Ising model on the Shastry–Sutherland lattice, with J₁, J₂, J₃ and J₅

The infinite Shastry–Sutherland lattice has sites (1,−2), (−2,−1), (2,1), (−1,2), repeated with periods (6,0) and (0,6), with metric R² = x² + y². Each site has a spin σ = ±1, and H = Σ J σᵢσⱼ, counting each pair once, with couplings labelled by symmetry class.

class | R² | example | pairs per site
1 | 8 | (4,−1) to (2,1) | 1/2
2 | 10 | (2,1) to (−1,2) | 2
3 | 20 | (−2,−1) to (2,1) | 1
5 | 34 | (1,−2) to (−4,1) | 2

Bound the ground-state energy per site, E₀, for (J₁, J₂, J₃, J₅) = (5, −3, 1, 1), (3, 1, −1, −2), (8, −3, −1, −3), (12, −4, 9, −11), (−8, 3, 3, −1), (3, 1, 1, −1), (5, 1, 2, −3) and (3, −2, 3, 2).

With spatial averages C = ⟨σᵢσⱼ⟩, the energy per site is E = (1/2)J₁C₁ + 2J₂C₂ + J₃C₃ + 2J₅C₅. An inequality that holds in every state of a small cluster can be averaged over all the cluster's symmetry images. That makes it a linear constraint on these moments in any configuration, periodic or not. Below, a, b, c, … are the values on a cluster's sites, in order, and brackets give the classes of their pairs. Each step adds a constraint that the last optimum violates, and minimizes E again. The steps were picked from a wider search, with the final certificate known.

For (5, −3, 1, 1), E = (5/2)C₁ − 6C₂ + C₃ + 2C₅. Term by term, E ≥ −23/2 at the moments (C₁, C₂, C₃, C₅) = (−1, 1, −1, −1).
On the triangle a (2,1), b (−1,2), c (1,4) [bc in class 1; ab, ac in 2], ⟨(b+c−a)²⟩ = 3 + 2C₁ − 4C₂ ≥ 1, as the sum is odd, so L₁ = 1 + C₁ − 2C₂ ≥ 0. It was −2 at the last optimum; now linear programming gives E ≥ −13/2 at (1, 1, −1, −1).
On the right triangle a (1,−2), b (2,1), c (−1,2) [ab, bc in 2; ac in 3], (a−b+c)² ≥ 1 gives L₂ = 1 − 2C₂ + C₃ ≥ 0. It was −2; now E ≥ −11/2 at (−1, 0, −1, −1).
On (4,−1), (−1,2), (1,4) [bc in 1; ab, ac in 5], (a+b+c)² ≥ 1 gives L₃ = 1 + C₁ + 2C₅ ≥ 0. It was −2; now E ≥ −9/2 at (1, 1, 1, −1).
On (4,−1), (2,1), (−1,2) [ab in 1; bc in 2; ac in 5], (a−b+c)² ≥ 1 gives L₄ = 1 − C₁ − C₂ + C₅ ≥ 0. It was −2; now E ≥ −4 at (0, 1/2, 0, −1/2).
The certificate is E + 4 = (15/8)L₁ + L₂ + (7/8)L₃ + (1/4)L₄, in which no term is negative. From above, a search of periodic cells suggests σ = −1 only where y ≡ 1, 2, 10, 11 mod 12 (8-site cell). Per cell 2 of 4, 4 of 16, 4 of 8 and 12 of 16 pairs are antiparallel, which matches the optimum, so E₀ = −4.
Relative to the ordering energy (a uniformly random configuration’s energy minus this one’s), 4, the gap went 188%, 63%, 38%, 13%, 0, and dropping one constraint reopens it to 88% (L₁), 25% (L₂), 38% (L₃) or 13% (L₄). As C₃ = −(3/4)L₁ + L₂ + (1/4)L₃ − (1/2)L₄, any configuration within ε of E₀ has −2ε ≤ C₃ ≤ ε.

For (3, 1, −1, −2), E = (3/2)C₁ + 2C₂ − C₃ − 4C₅. With L₁ to L₄, E ≥ −17/2 at (−1, −1, 1, 1).
On the sites of L₃, (b+c−a)² ≥ 1 gives L₅ = 1 + C₁ − 2C₅ ≥ 0. It was −2; now E ≥ −11/2 at (1, −1, 1, 1).
On (−2,−1), (2,1), (1,4) [bc in 2; ab in 3; ac in 5], (b+c−a)² ≥ 1 gives L₆ = 1 + C₂ − C₃ − C₅ ≥ 0. It was −2; now E ≥ −7/2 at (−1, −1, 0, 0).
On the sites of L₂, (a+b+c)² ≥ 1 gives L₇ = 1 + 2C₂ + C₃ ≥ 0. It was −1; now E ≥ −19/6 at (−1, −2/3, 1/3, 0).
On the sites of L₁, (a+b+c)² ≥ 1 gives L₈ = 1 + C₁ + 2C₂ ≥ 0. It was −4/3; now E ≥ −3 at (0, −1/2, 0, 1/2).
The certificate is E + 3 = (11/8)L₅ + (5/4)L₆ + (1/4)L₇ + (1/8)L₈. Take σ = −1 only where y ≡ 1, 5, 8, 10 mod 12 (8-site cell). Per cell 2 of 4, 12 of 16, 4 of 8 and 4 of 16 pairs are antiparallel, which matches the optimum, so E₀ = −3.
Relative to the ordering energy, 3, the gap went 183%, 83%, 17%, 5.6%, 0, and dropping one constraint reopens it to 83% (L₅), 83% (L₆), 17% (L₇) or 5.6% (L₈). For general couplings the multipliers are (J₁ − 2J₂ + 2J₃ − 6J₅)/8 on L₅, (2J₂ − J₁ − 2J₃ − 2J₅)/4 on L₆, (2J₂ + 2J₃ − J₁ − 2J₅)/4 on L₇ and (3J₁ + 2J₂ − 2J₃ + 6J₅)/8 on L₈. Varying J₃ alone, the proof holds for −3/2 ≤ J₃ ≤ −1/2. Below −3/2 the structure is beaten by σ = −1 only where 3x + y ≡ 1, 11 mod 12 (8-site cell), with moments (−1, 0, 1, 0).

For (8, −3, −1, −3), E = 4C₁ − 6C₂ − C₃ − 6C₅. With L₁ to L₈, E ≥ −9 at (1, 1, 1, 1).
The certificate is E + 9 = 3L₁ + L₅ + (1 − C₃) + 4(1 − C₅). Take σ = +1 everywhere. Per cell 0 of 2, 0 of 8, 0 of 4 and 0 of 8 pairs are antiparallel, which matches the optimum, so E₀ = −9.
Relative to the ordering energy, 9, dropping one constraint reopens the gap to 22% (L₁) or 11% (L₅). For general couplings the multipliers are −J₂ on L₁, (J₁ + 2J₂)/2 on L₅, −J₃ on (1 − C₃) and −J₁ − 2J₂ − 2J₅ on (1 − C₅). Varying J₃ alone, the proof holds for J₃ ≤ 0.

For (12, −4, 9, −11), E = 6C₁ − 8C₂ + 9C₃ − 22C₅. With L₁ to L₈, E ≥ −25 at (1, 0, −1, 1).
On the sites of L₆, (a+b−c)² ≥ 1 gives L₉ = 1 − C₂ + C₃ − C₅ ≥ 0. It was −1; now E ≥ −49/3 at (1, −1/3, −1/3, 1).
On the sites of L₄, (b+c−a)² ≥ 1 gives L₁₀ = 1 − C₁ + C₂ − C₅ ≥ 0. It was −4/3; now E ≥ −79/5 at (1/5, −1/5, −3/5, 3/5).
On (1,−2), (−4,1), (1,4) [ab, bc in 5; ac in a further class 6, with R² = 36], (a−b+c)² ≥ 1 gives 1 − 2C₅ + C₆ ≥ 0. On a (1,−2), b (−2,−1), c (2,1), d (−1,2), e (1,4) [de in 1; ab, ac, bd, cd, ce in 2; ad, bc in 3; be in 5; ae in 6], ⟨(a+b+c+d−e)²⟩ = 5 − 2C₁ + 6C₂ + 4C₃ − 2C₅ − 2C₆ ≥ 1, so 2 − C₁ + 3C₂ + 2C₃ − C₅ − C₆ ≥ 0. Adding these two cancels C₆ and leaves L₁₁ = 3 − C₁ + 3C₂ + 2C₃ − 3C₅ ≥ 0. It was −4/5; now E ≥ −47/3 at (1/3, 0, −1/3, 2/3).
The certificate is E + 47/3 = (19/3)L₅ + (26/3)L₉ + (1/6)L₁₀ + (1/6)L₁₁. Take σ = −1 only where y ≡ 1, 2, 4, 7, 14, 17 mod 18 (12-site cell). Per cell 2 of 6, 12 of 24, 8 of 12 and 4 of 24 pairs are antiparallel, which matches the optimum, so E₀ = −47/3.
Relative to the ordering energy, 47/3, the gap went 60%, 4.3%, 0.85%, 0, and dropping one constraint reopens it to 79% (L₅), 28% (L₉), 0.85% (L₁₀) or 0.85% (L₁₁). The simpler choice of σ = −1 only where y ≡ 1 mod 3 (4-site cell) has moments (−1, 0, −1, 0), so the certificate's nonzero terms are L₁₀ = 2 and L₁₁ = 2, and it lies (1/6)·2 + (1/6)·2 = 2/3 above the lower bound.

For (−8, 3, 3, −1), E = −4C₁ + 6C₂ + 3C₃ − 2C₅. With L₁ to L₁₁, E ≥ −7 at (1, 0, −1, 0).
The certificate is E + 7 = 2L₇ + 2L₁₀ + 2(1 − C₁) + (1 + C₃). Take σ = −1 only where x − y ≡ 1 mod 4 (8-site cell). Per cell 0 of 4, 8 of 16, 8 of 8 and 8 of 16 pairs are antiparallel, which matches the optimum, so E₀ = −7.
Relative to the ordering energy, 7, dropping one constraint reopens the gap to 57% (L₇) or 5.7% (L₁₀). The simpler choice of σ = −1 only where x ≡ 0 mod 2 (4-site cell) has moments (1, −1, 1, −1), so the certificate's nonzero term is 1 + C₃ = 2, and it lies 2 above the lower bound.

For (3, 1, 1, −1), E = (3/2)C₁ + 2C₂ + C₃ − 2C₅. With L₁ to L₁₁, E ≥ −5/2 at (−1, 0, −1, 0).
The certificate is E + 5/2 = L₅ + L₇ + (1/2)(1 + C₁). Take σ = −1 only where y ≡ 1 mod 3 (4-site cell). Per cell 2 of 2, 4 of 8, 4 of 4 and 4 of 8 pairs are antiparallel, which matches the optimum, so E₀ = −5/2.
Relative to the ordering energy, 5/2, dropping one constraint reopens the gap to 40% (L₅) or 10% (L₇). For general couplings the multipliers are −J₅ on L₅, J₃ on L₇, J₂ − J₃ on L₈ and (J₁ − 2J₂ + 2J₃ + 2J₅)/2 on (1 + C₁). Varying J₂ alone, the proof holds for 1 ≤ J₂ ≤ 3/2. Above 3/2 the structure is beaten by σ = −1 only where y ≡ 1, 5, 8, 10 mod 12 (8-site cell), with moments (0, −1/2, 0, 1/2).

For (5, 1, 2, −3), E = (5/2)C₁ + 2C₂ + 2C₃ − 6C₅. With L₁ to L₁₁, E ≥ −65/14 at (−1/7, −1/7, −5/7, 3/7).
On a (4,−7), b (2,−5), c (−1,−4), d (5,−4), e (1,−2), f (7,−2), g (−2,−1), k (4,−1), l (10,−1), m (−4,1), o (2,1), p (8,1), r (−1,2), s (5,2), t (1,4), u (7,4), v (4,5), w (2,7), add these lines, whose means follow the arrows:
  −(ab + gm + lp + vw) → −4C₁
  3(bd + be + eg + fp + gr + ps + sv + tv) + 2(dk + ek + eo + fk + ks + or + os + ot) − 2(bc + cg + pu + uv) → 32C₂
  6(bk + go + kp + ov) + 3(de + er + fs + st) → 36C₃
  −(af + bf + dl + dp + gt + mt + rv + rw) − 2(ac + ae + cm + do + em + fo + kr + kt + ls + lu + sw + uw) − 4(ck + co + ku + ou) → −48C₅
  2(bp + gv) − 2(al + mw) → 0, in a further class 9, with R² = 72
Over 2¹⁸ states the least sum is −48, so L₁₂ = 12 − C₁ + 8C₂ + 9C₃ − 12C₅ ≥ 0. It was −4/7; now E ≥ −37/8 at (−1/4, −1/8, −3/4, 3/8).
The certificate is E + 37/8 = (81/32)L₅ + (37/32)L₇ + (9/16)L₉ + (1/32)L₁₂. Take σ = −1 only where 2x + 3y ≡ 1, 2, 5, 8, 13, 14, 22, 23, 28, 31, 34, 35, 40, 41, 43, 44 mod 48 (32-site cell). Per cell 10 of 16, 36 of 64, 28 of 32 and 20 of 64 pairs are antiparallel, which matches the optimum, so E₀ = −37/8.
Relative to the ordering energy, 37/8, the gap went 0.39%, 0, and dropping one constraint reopens it to 84% (L₅), 9.1% (L₇), 3.5% (L₉) or 0.39% (L₁₂). As C₂ = −1/8 + (1/32)L₅ + (5/32)L₇ − (7/16)L₉ + (1/32)L₁₂, any configuration within ε of E₀ has −1/8 − (7/9)ε ≤ C₂ ≤ −1/8 + ε.

For (3, −2, 3, 2), E = (3/2)C₁ − 4C₂ + 3C₃ + 4C₅. With L₁ to L₁₂, E ≥ −31/6 at (1/3, 0, −1, −2/3).
On the sites of L₆, (a+b+c)² ≥ 1 gives L₁₃ = 1 + C₂ + C₃ + C₅ ≥ 0. It was −2/3; now E ≥ −47/10 at (1/5, 1/5, −3/5, −3/5).
On the sites of L₁₂, add:
  −(ab + gm + lp + vw) → −4C₁
  2(bc + cg + pu + uv) − 2(dk + ek + eo + fk + ks + or + os + ot) − 3(bd + be + eg + fp + gr + ps + sv + tv) → −32C₂
  6(bk + go + kp + ov) + 3(de + er + fs + st) → 36C₃
  4(ck + co + ku + ou) + 2(ac + ae + cm + do + em + fo + kr + kt + ls + lu + sw + uw) + af + bf + dl + dp + gt + mt + rv + rw → 48C₅
  2(bp + gv) − 2(al + mw) → 0, in class 9
Over 2¹⁸ states the least sum is −48, so L₁₄ = 12 − C₁ − 8C₂ + 9C₃ + 12C₅ ≥ 0. It was −12/5; now E ≥ −37/8 at (−1/4, 1/8, −3/4, −3/8).
The certificate is E + 37/8 = (69/32)L₂ + (49/32)L₃ + (9/16)L₁₃ + (1/32)L₁₄. Take σ = −1 only where 2x + 3y ≡ 1, 2, 5, 8, 11, 13, 16, 19, 22, 23, 28, 31, 34, 38, 41, 44 mod 48 (32-site cell). Per cell 10 of 16, 28 of 64, 28 of 32 and 44 of 64 pairs are antiparallel, which matches the optimum, so E₀ = −37/8.
Relative to the ordering energy, 37/8, the gap went 12%, 1.6%, 0, and dropping one constraint reopens it to 17% (L₂), 23% (L₃), 3.5% (L₁₃) or 1.6% (L₁₄). As C₂ = 1/8 − (5/32)L₂ − (1/32)L₃ + (7/16)L₁₃ − (1/32)L₁₄, any configuration within ε of E₀ has 1/8 − ε ≤ C₂ ≤ 1/8 + (7/9)ε.

The searches whose results were kept took 2 s.